Building Bazley's bound for ¹A₁, ³B₁ and ¹B₁ in Li₂H₂⁶⁺ (pair of crossed bonds 3R/2 apart, R = 1.25 bohr)

Two electrons move in the continuum around fixed nuclei: the bonds Li(1)–Li(2) and H(1)–H(2) have length R and are perpendicular to each other and to the line between their midpoints, which are 3R/2 apart, where R = 1.25. In atomic units Ĥ = h₁ + h₂ + 1/r₁₂, with h = −∇²/2 − 3/r_Li(1) − 3/r_Li(2) − 1/r_H(1) − 1/r_H(2). Energies omit the nuclear repulsion, 1/1.25 + 9/1.25 + 4·3/2.073 ≈ 13.789. The point group is C2v, with Li(1) at (0.63, 0, −0.47), Li(2) at (−0.63, 0, −0.47), H(1) at (0, 0.63, 1.41) and H(2) at (0, −0.63, 1.41). In each of the sectors ¹A₁ (totally symmetric), ³B₁ (transforming like x) and ¹B₁, the levels are E₀ ≤ E₁ ≤ …, with each multiplet counted once. Which configurations carry the lower bound on E₀?

Bounds are rounded outwards (lower ones down, upper ones up). Gaps and percentages come from the printed numbers.

The states of h below −1.52 are counted by the eigenvalues above 1 of its Birman–Schwinger kernel. Expanding that in 2024 Sturmians, with a bound on the rest, shows that eigenvalue number 29 is at most 0.974, so there are only 28: 12×a₁ + 7×b₁ + 6×b₂ + 3×a₂. Gaussian orbitals |i⟩ approximate those, and 2×b₂ + 4×a₁ + 2×b₁ + a₂ more, marked °, allow for correlation. Bounds on their residuals prove h ≥ Σ eᵢ|i⟩⟨i| − 1.52(1 − P), where P projects on all 37. These are the main ones used below, with their radius about the centre of charge, their mean inverse distance from each kind of centre (which shows where they sit) and their e:

orbital | √⟨r²⟩ | ⟨1/r_Li(1)⟩ | ⟨1/r_H(1)⟩ | e
1a₁ | 0.872 | 1.89 | 0.50 | −8.367
1b₁ | 0.966 | 2.04 | 0.48 | −7.252
2a₁ | 1.29 | 0.77 | 0.93 | −4.674
3a₁ | 1.7 | 0.79 | 0.61 | −3.678
4a₁ | 1.5 | 0.94 | 0.46 | −3.444
2b₁ | 1.7 | 0.71 | 0.61 | −3.272
5a₁ | 1.8 | 0.73 | 0.71 | −3.141
3b₁ | 2.1 | 0.72 | 0.36 | −2.864
7a₁ | 2.5 | 0.52 | 0.50 | −2.164
10a₁ | 3.0 | 0.45 | 0.36 | −1.876
13a₁° | 2.2 | 0.89 | 0.72 | −1.117
15a₁° | 2.3 | 0.73 | 0.94 | −0.749
9b₁° | 2.1 | 1.47 | 0.40 | −0.417
16a₁° | 1.8 | 1.70 | 0.65 | −0.326

Without repulsion a configuration has its bare energy, the sum of its e. A state with an electron outside P is only known to lie above −8.367 − 1.52 = −9.887, a ceiling on every bound from these orbitals. Bazley's projection restores part of the repulsion: by Cauchy–Schwarz, 1/r₁₂ is at least the operator that is (Q r₁₂ Q)⁻¹ on a set Q of configurations and 0 elsewhere, so that replacement lowers every level. A bound is set either by an eigenvalue of the matrix inside Q or by something left outside. Q starts from the lowest configuration. Each later step adds the lowest one outside if that holds the bound down, and otherwise the one that gains most at that step. The first few give a certificate: with their bare energies D on a diagonal and a rounded matrix M ≥ Q r₁₂ Q, completing squares in D + M⁻¹ − x leaves as many negative ones as there are eigenvalues below x. That is done with the exact M⁻¹ and shown rounded, without terms under 0.0005, and rounding M and x can leave it a little below the table's row for the same configurations. The conclusions use each table's last row, and not these short certificates.

¹A₁ has 16·17/2 (a₁⊗a₁) + 9·10/2 (b₁⊗b₁) + 8·9/2 (b₂⊗b₂) + 4·5/2 (a₂⊗a₂) = 227 configurations. From above, 128 correlated Gaussians give −15.4814, which leaves 1.2526 to recover from bare (1a₁)².

added to Q | its bare energy | bound set by | E₀ ≥ | recovered
(1a₁)² | −8.367 − 8.367 = −16.734 | Q's matrix | −15.693 | 83.1%
(1b₁)² | −7.252 − 7.252 = −14.504 | Q's matrix | −15.632 | 88.0%
1a₁ 4a₁ | −8.367 − 3.444 = −11.811 | Q's matrix | −15.621 | 88.9%
1a₁ 3a₁ | −8.367 − 3.678 = −12.045 | Q's matrix | −15.614 | 89.4%
1a₁ 5a₁ | −8.367 − 3.141 = −11.508 | Q's matrix | −15.610 | 89.7%
1a₁ 15a₁° | −8.367 − 0.749 = −9.116 | Q's matrix | −15.606 | 90.1%
1a₁ 16a₁° | −8.367 − 0.326 = −8.693 | Q's matrix | −15.601 | 90.5%
all 227 |  | Q's matrix | −15.533 | 95.9%

For the first three, with x = −15.624:

rows of M | rows of M⁻¹, to four decimals | diagonal of D + M⁻¹ − x
0.961  −0.320  0.164 | 1.1636  0.3308  −0.0752 | 0.0536
−0.320  1.071  −0.240 | 0.3308  1.0629  0.1355 | 2.1829
0.164  −0.240  1.482 | −0.0752  0.1355  0.7050 | 4.5180

The quadratic form is about 4.518(v₃ − 0.017v₁ + 0.030v₂)² + 2.179(v₂ + 0.153v₁)² + 0.0014v₁². Outside Q nothing is below 1a₁ 2a₁ at −13.041, so E₀ ≥ −15.624, against the table's −15.621.

³B₁ has 16·9 (a₁⊗b₁) + 8·4 (b₂⊗a₂) = 176 configurations. From above, 128 correlated Gaussians give −14.8024, which leaves 0.8166 to recover from bare 1a₁ 1b₁.

added to Q | its bare energy | bound set by | E₀ ≥ | recovered
1a₁ 1b₁ | −8.367 − 7.252 = −15.619 | Q's matrix | −14.875 | 91.1%
1b₁ 4a₁ | −7.252 − 3.444 = −10.696 | Q's matrix | −14.853 | 93.8%
1b₁ 13a₁° | −7.252 − 1.117 = −8.369 | Q's matrix | −14.850 | 94.2%
1b₁ 7a₁ | −7.252 − 2.164 = −9.416 | Q's matrix | −14.846 | 94.7%
1b₁ 15a₁° | −7.252 − 0.749 = −8.001 | Q's matrix | −14.842 | 95.2%
1b₁ 10a₁ | −7.252 − 1.876 = −9.128 | Q's matrix | −14.839 | 95.5%
1a₁ 3b₁ | −8.367 − 2.864 = −11.231 | Q's matrix | −14.836 | 95.9%
all 176 |  | Q's matrix | −14.815 | 98.5%

For the first three, with x = −14.851:

rows of M | rows of M⁻¹, to four decimals | diagonal of D + M⁻¹ − x
1.344  −0.267  −0.094 | 0.7723  0.1281  0.0402 | 0.0043
−0.267  1.647  −0.117 | 0.1281  0.6307  0.0394 | 4.7857
−0.094  −0.117  2.180 | 0.0402  0.0394  0.4626 | 6.9446

The quadratic form is about 6.945(v₃ + 0.006v₁ + 0.006v₂)² + 4.785(v₂ + 0.027v₁)² + 0.0006v₁². Outside Q nothing is below 1b₁ 2a₁ at −11.926, so E₀ ≥ −14.851, against the table's −14.850.

¹B₁ has 16·9 (a₁⊗b₁) + 8·4 (b₂⊗a₂) = 176 configurations. From above, 128 correlated Gaussians give −13.8202, which leaves 1.7988 to recover from bare 1a₁ 1b₁.

added to Q | its bare energy | bound set by | E₀ ≥ | recovered
1a₁ 1b₁ | −8.367 − 7.252 = −15.619 | Q's matrix | −14.194 | 79.2%
1a₁ 3b₁ | −8.367 − 2.864 = −11.231 | Q's matrix | −14.179 | 80.1%
1a₁ 9b₁° | −8.367 − 0.417 = −8.784 | Q's matrix | −14.166 | 80.8%
1b₁ 5a₁ | −7.252 − 3.141 = −10.393 | Q's matrix | −14.154 | 81.4%
1b₁ 3a₁ | −7.252 − 3.678 = −10.930 | Q's matrix | −14.141 | 82.2%
1a₁ 2b₁ | −8.367 − 3.272 = −11.639 | Q's matrix | −14.128 | 82.9%
1b₁ 16a₁° | −7.252 − 0.326 = −7.578 | Q's matrix | −14.116 | 83.6%
all 176 |  | Q's matrix | −13.980 | 91.1%

For the first three, with x = −14.17:

rows of M | rows of M⁻¹, to four decimals | diagonal of D + M⁻¹ − x
0.703  −0.125  −0.094 | 1.4547  0.1094  0.0951 | 0.0057
−0.125  1.892  −0.265 | 0.1094  0.5483  0.0893 | 3.4873
−0.094  −0.265  1.742 | 0.0951  0.0893  0.5928 | 5.9788

The quadratic form is about 5.979(v₃ + 0.016v₁ + 0.015v₂)² + 3.486(v₂ + 0.031v₁)² + 0.0008v₁². Outside Q nothing is below 1b₁ 2a₁ at −11.926, so E₀ ≥ −14.17, against the table's −14.166.

Taking out of the full Q every configuration with an orbital of one symmetry lowers the bounds by:

orbitals | ¹A₁ | ³B₁ | ¹B₁
a₁ | 1.201 (to bare (1a₁)²) | 0.804 (to bare 1a₁ 1b₁) | 1.639 (to bare 1a₁ 1b₁)
b₁ | 0.075 | 0.804 (to bare 1a₁ 1b₁) | 1.639 (to bare 1a₁ 1b₁)
b₂ | 0.011 | 0.002 | 0.018
a₂ | 0.002 | 0.002 | 0.018

The full bounds took 52 s. In the vector that attains each (uncertified), the slack comes from the projected repulsion and from replacing h by e. Those two parts reach from the unrounded bound up to that vector's own true energy, and so need not add up to the gap to the Gaussians' upper bound. That gap is also given relative to the ionization energy (the ion's ground energy, from a separate trial function, less this level's upper bound: −8.365 + 15.481 = 7.116 for ¹A₁, −8.365 + 14.802 = 6.437 for ³B₁, −8.365 + 13.820 = 5.455 for ¹B₁).

sector | leading weights | true − projected repulsion | ⟨h₁ + h₂⟩ − bare | gap
¹A₁ | (1a₁)² 0.960, (1b₁)² 0.035, 1a₁ 4a₁ 0.0010 | 1.1547 − 1.1008 = 0.0539 | 0.0051 | 0.0516 (0.73%)
³B₁ | 1a₁ 1b₁ 0.998, 1b₁ 4a₁ 0.0010, 1a₁ 3b₁ 0.00016 | 0.8025 − 0.7935 = 0.0090 | 0.0047 | 0.0126 (0.20%)
¹B₁ | 1a₁ 1b₁ 0.986 | 1.7431 − 1.5699 = 0.1732 | 0.0100 | 0.1598 (2.9%)